A characteristic polynomial for the Bose–Hubbard model on a triangle

The bonds ⟨ij⟩ are 1–2, 1–3, 2–3. N bosons have H = −Σ t(bᵢ†bⱼ + bⱼ†bᵢ) + Σ U nᵢ(nᵢ − 1)/2. Enclose the lowest eigenvalue E₀ for
  (a) N = 3; t = 2; U = 3
  (b) N = 3; t = 1; U = 3
  (c) N = 3; t = 1; U = 4

Bounds are rounded outwards (lower ones down, upper ones up). Percentages come from the rounded numbers as printed.

(a) Use the symmetric wavefunction ψ of the N positions, labelled by the sites' occupations. A hop from a site with n bosons then carries a factor n. No off-diagonal element is positive, so by Perron–Frobenius some ground state is nonnegative and has every symmetry. Up to the site permutations (1 2 3) and (1 2), the amplitudes (with their weights) are ψ₁ on 300 (3), ψ₂ on 210 (18), ψ₃ on 111 (6). The weight w counts the configurations that share an amplitude, times N!/Π nᵢ!. H is symmetric for the squared norm Σ wψ², and ⟨H⟩ = Σ wψ(Hψ)/Σ wψ². On the amplitudes, H acts as
  (Hψ)₁ = 9ψ₁ − 12ψ₂
  (Hψ)₂ = −2ψ₁ − 3ψ₂ − 4ψ₃
  (Hψ)₃ = −12ψ₂
The sums of the principal minors, size by size, are 9 − 3 = 6; −51 − 48 = −99; −432. So q(x) = det(x − H) = x³ − 6x² − 99x + 432.

Expand about a whole number just below the spectrum: q(−10 + u) = u³ − 36u² + 321u − 178. The roots u are real because H is Hermitian, and positive because the signs alternate. With cₖ the coefficient of uᵏ, Σ 1/u = −c₁/c₀ and Σ 1/u² = (c₁² − 2c₀c₂)/c₀², and each sum exceeds the term of the lowest root. Σ 1/u = 321/178 gives E₀ ≥ −9.4455 (Newton's step), and Σ 1/u² = (321² − 2·178·36)/178² gives E₀ ≥ −10 + 178/√90225 ≥ −9.4075. The quotient of the sums is a weighted mean of the roots, so E₀ ≤ −10 + 321·178/90225 ≤ −9.3667. The trial state ψ = (2, 3, 4) has Hψ = (−18, −29, −36) and ⟨H⟩ = (−108 − 1566 − 864)/(12 + 162 + 96) = −47/5 = −9.4.

Hence −9.4075 ≤ E₀ ≤ −9.4, a gap of 0.080% of the trial energy's depth below the best unsymmetrized configuration (at 0). Numerically (uncertified) E₀ ≈ −9.40665, so the upper bound has 89% of the slack.

(b) Now
  (Hψ)₁ = 9ψ₁ − 6ψ₂
  (Hψ)₂ = −ψ₁ − 2ψ₃
  (Hψ)₃ = −6ψ₂
The minors add to 9; −6 − 12 = −18; −108. So q(x) = x³ − 9x² − 18x + 108 = (x − 3)(x² − 6x − 36). The lowest root is E₀ = 3 − 3√5 ≈ −3.7082.

(c) Now
  (Hψ)₁ = 12ψ₁ − 6ψ₂
  (Hψ)₂ = −ψ₁ + ψ₂ − 2ψ₃
  (Hψ)₃ = −6ψ₂
The minors add to 12 + 1 = 13; 6 − 12 = −6; −144. So q(x) = x³ − 13x² − 6x + 144.

Now q(−4 + u) = u³ − 25u² + 146u − 104. The roots u are real because H is Hermitian, and positive because the signs alternate. With cₖ the coefficient of uᵏ, Σ 1/u = −c₁/c₀ and Σ 1/u² = (c₁² − 2c₀c₂)/c₀², and each sum exceeds the term of the lowest root. Σ 1/u = 73/52 gives E₀ ≥ −3.2877, and Σ 1/u² = (146² − 2·104·25)/104² gives E₀ ≥ −4 + 104/√16116 ≥ −3.1808. Their quotient gives E₀ ≤ −4 + 146·104/16116 ≤ −3.0578. The trial state ψ = (2, 5, 9) has Hψ = (−6, −15, −30) and ⟨H⟩ = (−36 − 1350 − 1620)/(12 + 450 + 486) = −501/158 ≤ −3.1708.

Hence −3.1808 ≤ E₀ ≤ −3.1708, a gap of 0.32% of the trial energy's depth below the best unsymmetrized configuration (at 0). Numerically E₀ ≈ −3.17496, so the lower bound has 58% of the slack.